Adsorbed layer on the checkerboard lattice, with a hard core, V₃, V₄ and V₅

The infinite checkerboard lattice consists of the integer points (x, y) with x + y odd, with metric R² = x² + y². Only symmetries that also keep the grid of points with x and y both even count. Each site has an occupation n = 0 or 1, and H = Σ V nᵢnⱼ, counting each pair once, with couplings labelled by symmetry class. No two particles may form a pair of class 1, 2 or 2′. The particles model adatoms on the bridge sites of an fcc(100) face, ignoring any lower symmetry of the substrate.

class | R² | example | pairs per site
1 | 2 | (1,0) to (0,1) | 2
2 | 4 | (−1,0) to (1,0) | 1
2′ | 4 | (0,1) to (2,1) | 1
3 | 8 | (−1,0) to (1,2) | 2
4 | 10 | (3,0) to (0,1) | 4
5 | 16 | (−3,0) to (1,0) | 1

Bound the least energy per site E₀ at each coverage θ from 0 to close packing, for (V₃, V₄, V₅) = (4, 3, 3), (12, 10, 9), (1, −1, 1), (20, 15, 9), (10, 9, 1), (20, 11, 7), (8, 7, 5), (3, 2, 1) and (5, 5, 4).

With spatial averages θ = ⟨n⟩ and P = ⟨nᵢnⱼ⟩, the energy per site is E = 2V₃P₃ + 4V₄P₄ + V₅P₅. An inequality that holds in every state of a small cluster can be averaged over all the cluster's symmetry images. That makes it a linear constraint on these moments in any configuration, periodic or not. Below, a, b, c, … are the values on a cluster's sites, in order, and brackets give the classes of their pairs. Coexisting domains of two structures attain the chord between their points (θ, E). Kanamori's method proves a chord to be E₀ by writing E minus the chord as a sum of nonnegative terms.

For (4, 3, 3), E = 8P₃ + 12P₄ + 3P₅. A search of periodic cells suggests these structures, with moments (θ, P₃, P₄, P₅):
I: the empty lattice; (0, 0, 0, 0); E = 0
II: particles only where 2x + y ≡ 1 mod 8 (8-site cell); (1/8, 0, 0, 0); E = 0
III: particles only where 2x − y ≡ 0 mod 5 (10-site √5×√5 cell); (1/5, 0, 1/10, 0); E = 6/5
IV: particles only where 3x + y ≡ 1 mod 8 (8-site cell); (1/4, 1/8, 1/8, 0); E = 5/2

Chord I–II is exact, as E = 8P₃ + 12P₄ + 3P₅ ≥ 0.
On the 8-site cluster a (0,−1), b (2,−1), c (−1,0), d (1,0), e (3,0), f (0,1), g (2,1), k (1,2) [ab, ac, ad, af, bd, be, bg, cd, cf, de, df, dg, dk, eg, fg, fk, gk excluded; ag, bf, ck, ek in class 3; ae, ak, bc, bk, cg, ef in 4; ce in 5], the integer N = a+b+c+d+e+f+g+k has ⟨N⟩ = 8θ and ⟨N²⟩ = 8θ + 8P₃ + 12P₄ + 2P₅, so (N−1)(N−2) ≥ 0 gives L₁ = 1 − 8θ + 4P₃ + 6P₄ + P₅ ≥ 0.
Chord II–III is exact, as E − (16θ − 2) = 2L₁ + P₅ ≥ 0.
On the 4-site cluster a (0,−1), b (−3,0), c (1,0), d (0,1) [ac, ad, cd excluded; ab, bd in 4; bc in 5], N = a−b+c+d has ⟨N⟩ = 2θ and ⟨N²⟩ = 4θ − 4P₄ − 2P₅, so N(N−1) ≥ 0 gives L₂ = θ − 2P₄ − P₅ ≥ 0.
On a (0,−1), b (2,−1), c (−1,0), d (1,0), e (3,0), f (0,1), g (2,1) [ab, ac, ad, af, bd, be, bg, cd, cf, de, df, dg, eg, fg excluded; ag, bf in 3; ae, bc, cg, ef in 4; ce in 5], N = a+b+c+d+e+f+g has ⟨N⟩ = 7θ and ⟨N²⟩ = 7θ + 4P₃ + 8P₄ + 2P₅, so (N−1)(N−2) ≥ 0 gives L₃ = 1 − 7θ + 2P₃ + 4P₄ + P₅ ≥ 0.
Chord III–IV is exact, as E − (26θ − 4) = 2L₂ + 4L₃ + P₅ ≥ 0.
On (−1,0), (3,0), (1,2) [ac, bc in 3; ab in 5], (a+b−c)(a+b−c−1) ≥ 0 gives L₄ = θ − 2P₃ + P₅ ≥ 0.
Also 1/4 − θ = (1/2)L₂ + (1/4)L₃ + (1/4)L₄, so IV is close-packed.

So at chemical potential μ the ground state has θ = 1/8 for 0 < μ < 16 and θ = 1/5 for 16 < μ < 26. A linear program at fixed θ also bounds E₀, starting from the range that the one-site moment leaves each term alone (Fréchet's inequalities). The table gives its bound at the θ of II, III and IV as larger clusters are admitted, and the worst gap there, relative to |E| = 5/2 of IV.

θ | 1/8 | 1/5 | 1/4 | gap
each term alone (Fréchet) | 0 | 0 | 0 | 100%
plus L on ≤ 3 sites | 0 | 0 | 0 | 100%
plus L on ≤ 4 sites | 0 | 0 | 0 | 100%
plus L on ≤ 7 sites | 0 | 6/5 | 5/2 | 0
plus L on ≤ 8 sites | 0 | 6/5 | 5/2 | 0

For (12, 10, 9), E = 24P₃ + 40P₄ + 9P₅. The candidates are:
I: θ = 0, E = 0
II: θ = 1/8, E = 0
V: particles only where 2x + y ≡ 0 mod 6 (6-site cell); (1/6, 1/12, 0, 0); E = 2
III: θ = 1/5, E = 4
IV: θ = 1/4, E = 8

Chord I–II is exact, as E = 24P₃ + 40P₄ + 9P₅ ≥ 0.
Chord II–V is exact, as E − (48θ − 6) = 6L₁ + 4P₄ + 3P₅ ≥ 0.
Chord V–III is exact, as E − (60θ − 8) = 4L₁ + 4L₃ + P₅ ≥ 0.
Chord III–IV is exact, as E − (80θ − 12) = 4L₂ + 12L₃ + P₅ ≥ 0.
So θ = 1/8 for 0 < μ < 48, θ = 1/6 for 48 < μ < 60 and θ = 1/5 for 60 < μ < 80. At θ = 1/4 the linear program's bound, with Fréchet's inequalities always kept, drops from 8 to 29/4 without L₂ and 19/3 without L₃. No other single L matters there.

For (1, −1, 1), E = 2P₃ − 4P₄ + P₅. The candidates are:
I: θ = 0, E = 0
III: θ = 1/5, E = −2/5
IV: θ = 1/4, E = −1/4

Chord I–III is exact, as E + 2θ = 2L₂ + 2P₃ + 3P₅ ≥ 0.
Chord III–IV is exact, as E − (3θ − 1) = 4L₂ + L₃ + 4P₅ ≥ 0.
So θ = 1/5 for −2 < μ < 3. At θ = 1/5 the linear program's bound drops from −2/5 to −4/5 without L₂. No other single L matters there.

For (20, 15, 9), E = 40P₃ + 60P₄ + 9P₅. The candidates are:
I: θ = 0, E = 0
II: θ = 1/8, E = 0
VI: particles only where 3x + y ≡ 1 mod 12 (12-site cell); (1/6, 0, 1/24, 1/12); E = 13/4
VII: particles only where 4x + y ≡ 0, 9, 15 mod 16 (16-site cell); (3/16, 1/16, 1/32, 1/16); E = 79/16
III: θ = 1/5, E = 6
VIII: particles only at (1,0), with periods (2,2), (2,−2) (4-site √2×√2 cell); (1/4, 1/4, 0, 1/4); E = 49/4

Chord I–II is exact, as E = 40P₃ + 60P₄ + 9P₅ ≥ 0.
On a (0,−1), b (2,−1), c (−1,0), d (1,0), e (3,0), f (0,1), g (2,1), k (−1,2), l (1,2), m (0,3), add these lines, whose means follow the arrows:
  −(a + b + c + d + f + g + k + l) → −8θ
  ag + bf + cl + dk → 4P₃
  ae + ak + al + bc + bl + cg + cm + gk → 8P₄
  bk − em → 0, in a further class 6, with R² = 18
Over 43 allowed states the least sum is −1, so L₅ = 1 − 8θ + 4P₃ + 8P₄ ≥ 0.
Chord II–VI is exact, as E − (78θ − 39/4) = 9L₁ + (3/4)L₅ + P₃ ≥ 0.
On a (0,−1), b (2,−1), c (−1,0), d (1,0), e (0,1), f (2,1), g (1,2) [ab, ac, ad, ae, bd, bf, cd, ce, de, df, dg, ef, eg, fg excluded; af, be, cg in 3; ag, bc, bg, cf in 4], N = a+b+c+d+e+f+g has ⟨N⟩ = 7θ and ⟨N²⟩ = 7θ + 6P₃ + 8P₄, so (N−1)(N−2) ≥ 0 gives L₆ = 1 − 7θ + 3P₃ + 4P₄ ≥ 0.
Chord VI–VII is exact, as E − (81θ − 41/4) = 9L₁ + (1/4)L₅ + L₆ ≥ 0.
Chord VII–III is exact, as E − (85θ − 11) = 8L₁ + L₃ + 2L₆ ≥ 0.
Chord III–VIII is exact, as E − (125θ − 19) = 8L₂ + 17L₃ + 2L₆ ≥ 0.
So θ = 1/8 for 0 < μ < 78, θ = 1/6 for 78 < μ < 81, θ = 3/16 for 81 < μ < 85 and θ = 1/5 for 85 < μ < 125. At θ = 1/4 the linear program's bound drops from 49/4 to 45/4 without L₂ and 85/8 without L₃. No other single L matters there.

For (10, 9, 1), E = 20P₃ + 36P₄ + P₅. The candidates are:
I: θ = 0, E = 0
II: θ = 1/8, E = 0
VI: θ = 1/6, E = 19/12
VII: θ = 3/16, E = 39/16
VIII: θ = 1/4, E = 21/4

Chord I–II is exact, as E = 20P₃ + 36P₄ + P₅ ≥ 0.
Chord II–VI is exact, as E − (38θ − 19/4) = L₁ + (15/4)L₅ + P₃ ≥ 0.
Chord VI–VII is exact, as E − (41θ − 21/4) = L₁ + (13/4)L₅ + L₆ ≥ 0.
Chord VII–VIII is exact, as E − (45θ − 6) = L₃ + 3L₅ + 2L₆ ≥ 0.
So θ = 1/8 for 0 < μ < 38, θ = 1/6 for 38 < μ < 41 and θ = 3/16 for 41 < μ < 45.

For (20, 11, 7), E = 40P₃ + 44P₄ + 7P₅. The candidates are:
I: θ = 0, E = 0
II: θ = 1/8, E = 0
VI: θ = 1/6, E = 29/12
III: θ = 1/5, E = 22/5
IV: θ = 1/4, E = 21/2

Chord I–II is exact, as E = 40P₃ + 44P₄ + 7P₅ ≥ 0.
Chord II–VI is exact, as E − (58θ − 29/4) = 7L₁ + (1/4)L₅ + 11P₃ ≥ 0.
Chord VI–III is exact, as E − ((119/2)θ − 15/2) = (15/2)L₁ + (1/2)L₂ + 10P₃ ≥ 0.
Chord III–IV is exact, as E − (122θ − 20) = 18L₂ + 20L₃ + 5P₅ ≥ 0.
So θ = 1/8 for 0 < μ < 58, θ = 1/6 for 58 < μ < 119/2 and θ = 1/5 for 119/2 < μ < 122. At θ = 1/4 the linear program's bound drops from 21/2 to 33/4 without L₂ and 53/6 without L₃. No other single L matters there.

For (8, 7, 5), E = 16P₃ + 28P₄ + 5P₅. The candidates are:
I: θ = 0, E = 0
II: θ = 1/8, E = 0
V: θ = 1/6, E = 4/3
VII: θ = 3/16, E = 35/16
VIII: θ = 1/4, E = 21/4

Chord I–II is exact, as E = 16P₃ + 28P₄ + 5P₅ ≥ 0.
Chord II–V is exact, as E − (32θ − 4) = 4L₁ + 4P₄ + P₅ ≥ 0.
Chord V–VII is exact, as E − (41θ − 11/2) = 2L₁ + 3L₃ + (1/2)L₅ ≥ 0.
Chord VII–VIII is exact, as E − (49θ − 7) = 5L₃ + 2L₆ ≥ 0.
So θ = 1/8 for 0 < μ < 32, θ = 1/6 for 32 < μ < 41 and θ = 3/16 for 41 < μ < 49. At θ = 1/4 the linear program's bound drops from 21/4 to 37/8 without L₃. No other single L matters there.

For (3, 2, 1), E = 6P₃ + 8P₄ + P₅. The candidates are:
I: θ = 0, E = 0
II: θ = 1/8, E = 0
VI: θ = 1/6, E = 5/12
III: θ = 1/5, E = 4/5
VIII: θ = 1/4, E = 7/4

Chord I–II is exact, as E = 6P₃ + 8P₄ + P₅ ≥ 0.
Chord II–VI is exact, as E − (10θ − 5/4) = L₁ + (1/4)L₅ + P₃ ≥ 0.
Chord VI–III is exact, as E − ((23/2)θ − 3/2) = L₁ + (1/2)L₆ + (1/2)P₃ ≥ 0.
Chord III–VIII is exact, as E − (19θ − 3) = 2L₂ + 3L₃ ≥ 0.
So θ = 1/8 for 0 < μ < 10, θ = 1/6 for 10 < μ < 23/2 and θ = 1/5 for 23/2 < μ < 19. At θ = 1/4 the linear program's bound drops from 7/4 to 3/2 without L₂ and 3/2 without L₃. No other single L matters there.

For (5, 5, 4), E = 10P₃ + 20P₄ + 4P₅. The candidates are:
I: θ = 0, E = 0
II: θ = 1/8, E = 0
V: θ = 1/6, E = 5/6
VIII: θ = 1/4, E = 7/2

Chord I–II is exact, as E = 10P₃ + 20P₄ + 4P₅ ≥ 0.
Chord II–V is exact, as E − (20θ − 5/2) = (5/2)L₁ + 5P₄ + (3/2)P₅ ≥ 0.
Chord V–VIII is exact, as E − (32θ − 9/2) = 4L₃ + (1/2)L₅ ≥ 0.
So θ = 1/8 for 0 < μ < 20 and θ = 1/6 for 20 < μ < 32. At θ = 1/4 the linear program's bound drops from 7/2 to 25/8 without L₃. No other single L matters there.

The searches whose results were kept took 0.2 s, with candidate clusters and inequalities already listed.